Lattice gas on the square bilayer, with V₁, V₁′, V₂′ and W

The infinite square bilayer consists of the integer points (x, y, z) with z = 0 or 1, with metric R² = x² + y² + z². Each site has an occupation n = 0 or 1, and H = Σ V nᵢnⱼ + Σ W nᵢnⱼnₖ, counting each pair once, with couplings labelled by symmetry class. W acts on every image of the right triangle (0,0,0), (1,0,0), (0,0,1) (4 per site).

class | R² | example | pairs per site
1 | 1 | (0,0,0) to (1,0,0), Δz = 0 | 2
1′ | 1 | (0,0,0) to (0,0,1), Δz = ±1 | 1/2
2′ | 2 | (0,0,0) to (1,1,0), Δz = 0 | 2

Bound the least energy per site E₀ at each density θ from 0 to 1, for (V₁, V₁′, V₂′, W) = (4, −4, 3, −1), (12, −6, 1, 4), (4, 3, 1, −1), (5, 1, 3, −2) and (8, 2, 3, 1).

With spatial averages θ = ⟨n⟩, P = ⟨nᵢnⱼ⟩ and T = ⟨nᵢnⱼnₖ⟩, the energy per site is E = 2V₁P₁ + (1/2)V₁′P₁′ + 2V₂′P₂′ + 4WT. An inequality that holds in every state of a small cluster can be averaged over all the cluster's symmetry images. That makes it a linear constraint on these moments in any configuration, periodic or not. Below, a, b, c, … are the values on a cluster's sites, in order, and brackets give the classes of their pairs. Coexisting domains of two structures attain the chord between their points (θ, E). Kanamori's method proves a chord to be E₀ by writing E minus the chord as a sum of nonnegative terms.

For (4, −4, 3, −1), E = 8P₁ − 2P₁′ + 6P₂′ − 4T. A search of periodic cells suggests these structures, with moments (θ, P₁, P₁′, P₂′, T):
I: the empty lattice; (0, 0, 0, 0, 0); E = 0
II: particles only at (0,0,0), (0,0,1), with periods (2,0,0), (0,2,0) (8-site cell); (1/4, 0, 1/4, 0, 0); E = −1/2
III: particles only where y ≡ 0 mod 2 (4-site cell); (1/2, 1/4, 1/2, 0, 1/4); E = 0
IV: vacancies only at (0,0,0), (0,0,1), with periods (2,0,0), (0,2,0) (8-site cell); (3/4, 1/2, 3/4, 1/2, 1/2); E = 7/2
V: the full lattice; (1, 1, 1, 1, 1); E = 8

On the pair a (0,0,0), b (0,0,1) [in class 1′], L₁ = ⟨b(1−a)⟩ = θ − P₁′ ≥ 0.
On the right triangle a (0,0,0), b (1,0,0), c (0,0,1) [ab in class 1; abc in T], L₂ = ⟨ab(1−c)⟩ = P₁ − T ≥ 0.
Chord I–II is exact, as E + 2θ = 2L₁ + 4L₂ + 4P₁ + 6P₂′ ≥ 0.
On the square a (0,0,0), b (1,0,0), c (0,1,0), d (1,1,0) [ab, ac, bd, cd in class 1; ad, bc in 2′], the integer N = a+b+c+d has ⟨N⟩ = 4θ and ⟨N²⟩ = 4θ + 8P₁ + 4P₂′, so (N−1)(N−2) ≥ 0 gives L₃ = 1 − 4θ + 4P₁ + 2P₂′ ≥ 0.
Chord II–III is exact, as E − (2θ − 1) = 2L₁ + 4L₂ + L₃ + 4P₂′ ≥ 0.
On (0,0,0), (1,1,0) [in class 2′], L₄ = ⟨(1−a)(1−b)⟩ = 1 − 2θ + P₂′ ≥ 0.
On the sites of L₃, N = a+b+c+d has ⟨N⟩ = 4θ and ⟨N²⟩ = 4θ + 8P₁ + 4P₂′, so (N−2)(N−3) ≥ 0 gives L₅ = 3 − 8θ + 4P₁ + 2P₂′ ≥ 0.
Chord III–IV is exact, as E − (14θ − 7) = 2L₁ + 4L₂ + 4L₄ + L₅ ≥ 0.
On (0,0,0), (1,0,0) [in class 1], L₆ = ⟨(1−a)(1−b)⟩ = 1 − 2θ + P₁ ≥ 0.
Chord IV–V is exact, as E − (18θ − 10) = 2L₁ + 4L₂ + 6L₄ + 4L₆ ≥ 0.

So at chemical potential μ the ground state has θ = 1/4 for −2 < μ < 2, θ = 1/2 for 2 < μ < 14 and θ = 3/4 for 14 < μ < 18. A linear program at fixed θ also bounds E₀, starting from the range that the one-site moment leaves each term alone (Fréchet's inequalities). The table gives its bound at the θ of II, III and IV as larger clusters are admitted, and the worst gap there, relative to the 5/2 by which III beats a random arrangement with the same θ, which has E = 5/2.

θ | 1/4 | 1/2 | 3/4 | gap
each term alone (Fréchet) | −3/2 | −3 | 5/2 | 120%
plus L on ≤ 3 sites | −1/2 | −1 | 7/2 | 40%
plus L on ≤ 4 sites | −1/2 | 0 | 7/2 | 0

For (12, −6, 1, 4), E = 24P₁ − 3P₁′ + 2P₂′ + 16T. The candidates are:
I: θ = 0, E = 0
II: θ = 1/4, E = −3/4
VI: particles only where x + y ≡ 0 mod 2 (4-site cell); (1/2, 0, 1/2, 1/2, 0); E = −1/2
VII: vacancies only at (0,0,0), (1,1,1), with periods (2,0,0), (0,2,0) (8-site cell); (3/4, 1/2, 1/2, 1/2, 1/4); E = 31/2
V: θ = 1, E = 39

Chord I–II is exact, as E + 3θ = 3L₁ + 24P₁ + 2P₂′ + 16T ≥ 0.
Chord II–VI is exact, as E − (θ − 1) = 3L₁ + L₃ + 20P₁ + 16T ≥ 0.
On (0,0,0), (1,0,0), (0,0,1) [ab in 1; ac in 1′; abc in T], L₇ = ⟨a(1−b)(1−c)⟩ = θ − P₁ − P₁′ + T ≥ 0.
On the square a (0,0,0), b (1,0,0), c (0,0,1), d (1,0,1), add these lines, whose means follow the arrows:
  −(a + b + c + d) → −4θ
  abc + abd + acd + bcd → 4T
Over 2⁴ states the least sum is −2, so L₈ = 1 − 2θ + 2T ≥ 0.
Chord VI–VII is exact, as E − (64θ − 65/2) = L₅ + 23L₆ + 3L₇ + (13/2)L₈ ≥ 0.
On the sites of L₁, L₉ = ⟨(1−a)(1−b)⟩ = 1 − 2θ + P₁′ ≥ 0.
Chord VII–V is exact, as E − (94θ − 55) = 2L₄ + 40L₆ + 16L₇ + 13L₉ ≥ 0.
So θ = 1/4 for −3 < μ < 1, θ = 1/2 for 1 < μ < 64 and θ = 3/4 for 64 < μ < 94.

For (4, 3, 1, −1), E = 8P₁ + (3/2)P₁′ + 2P₂′ − 4T. The candidates are:
I: θ = 0, E = 0
VIII: particles only at (0,0,0), (0,1,1), with periods (2,0,0), (0,2,0) (8-site cell); (1/4, 0, 0, 0, 0); E = 0
IX: particles only where x + y + z ≡ 0 mod 2 (4-site cell); (1/2, 0, 0, 1/2, 0); E = 1
IV: θ = 3/4, E = 33/8
V: θ = 1, E = 15/2

Chord I–VIII is exact, as E = 4L₂ + 4P₁ + (3/2)P₁′ + 2P₂′ ≥ 0.
Chord VIII–IX is exact, as E − (4θ − 1) = 4L₂ + L₃ + (3/2)P₁′ ≥ 0.
On the tetrahedron a (0,0,0), b (1,0,0), c (0,1,0), d (0,0,1) [ab, ac in 1; ad in 1′; bc in 2′; abd, acd in T], L₁₀ = ⟨abc(1−d) + ad(1−b)(1−c) + (1−a)(1−b)(1−c)⟩ = 1 − 3θ + 2P₁ + P₁′ + P₂′ − 2T ≥ 0.
Chord IX–IV is exact, as E − ((25/2)θ − 21/4) = L₂ + (1/4)L₅ + 3L₆ + (3/2)L₁₀ ≥ 0.
Chord IV–V is exact, as E − ((27/2)θ − 6) = L₂ + (1/2)L₄ + 4L₆ + (3/2)L₁₀ ≥ 0.
So θ = 1/4 for 0 < μ < 4, θ = 1/2 for 4 < μ < 25/2 and θ = 3/4 for 25/2 < μ < 27/2. At θ = 1/2 the linear program's bound, with Fréchet's inequalities always kept, drops from 1 to 3/4 without L₂. No other single L matters there.

For (5, 1, 3, −2), E = 10P₁ + (1/2)P₁′ + 6P₂′ − 8T. The candidates are:
I: θ = 0, E = 0
VIII: θ = 1/4, E = 0
III: θ = 1/2, E = 3/4
IV: θ = 3/4, E = 35/8
V: θ = 1, E = 17/2

Chord I–VIII is exact, as E = 8L₂ + 2P₁ + (1/2)P₁′ + 6P₂′ ≥ 0.
On the tetrahedron a (0,0,0), b (1,0,0), c (0,1,0), d (0,0,1) [ad in 1′; bc in 2′; abd, acd in T], L₁₁ = ⟨abc(1−d) + ad(1−b)(1−c) + bc(1−a)⟩ = P₁′ + P₂′ − 2T ≥ 0.
Chord VIII–III is exact, as E − (3θ − 3/4) = 7L₂ + (3/4)L₃ + (1/2)L₁₁ + 4P₂′ ≥ 0.
Chord III–IV is exact, as E − ((29/2)θ − 13/2) = 7L₂ + (9/2)L₄ + (1/2)L₅ + (1/2)L₁₀ ≥ 0.
Chord IV–V is exact, as E − ((33/2)θ − 8) = 7L₂ + (11/2)L₄ + 2L₆ + (1/2)L₁₀ ≥ 0.
So θ = 1/4 for 0 < μ < 3, θ = 1/2 for 3 < μ < 29/2 and θ = 3/4 for 29/2 < μ < 33/2.

For (8, 2, 3, 1), E = 16P₁ + P₁′ + 6P₂′ + 4T. The candidates are:
I: θ = 0, E = 0
VIII: θ = 1/4, E = 0
IX: θ = 1/2, E = 3
VII: θ = 3/4, E = 25/2
V: θ = 1, E = 27

Chord I–VIII is exact, as E = 16P₁ + P₁′ + 6P₂′ + 4T ≥ 0.
Chord VIII–IX is exact, as E − (12θ − 3) = 3L₃ + 4P₁ + P₁′ + 4T ≥ 0.
Chord IX–VII is exact, as E − (38θ − 16) = 3L₅ + 4L₆ + 2L₈ + L₉ ≥ 0.
Chord VII–V is exact, as E − (58θ − 31) = 6L₄ + 20L₆ + 4L₇ + 5L₉ ≥ 0.
So θ = 1/4 for 0 < μ < 12, θ = 1/2 for 12 < μ < 38 and θ = 3/4 for 38 < μ < 58.

The searches whose results were kept took 0.6 s.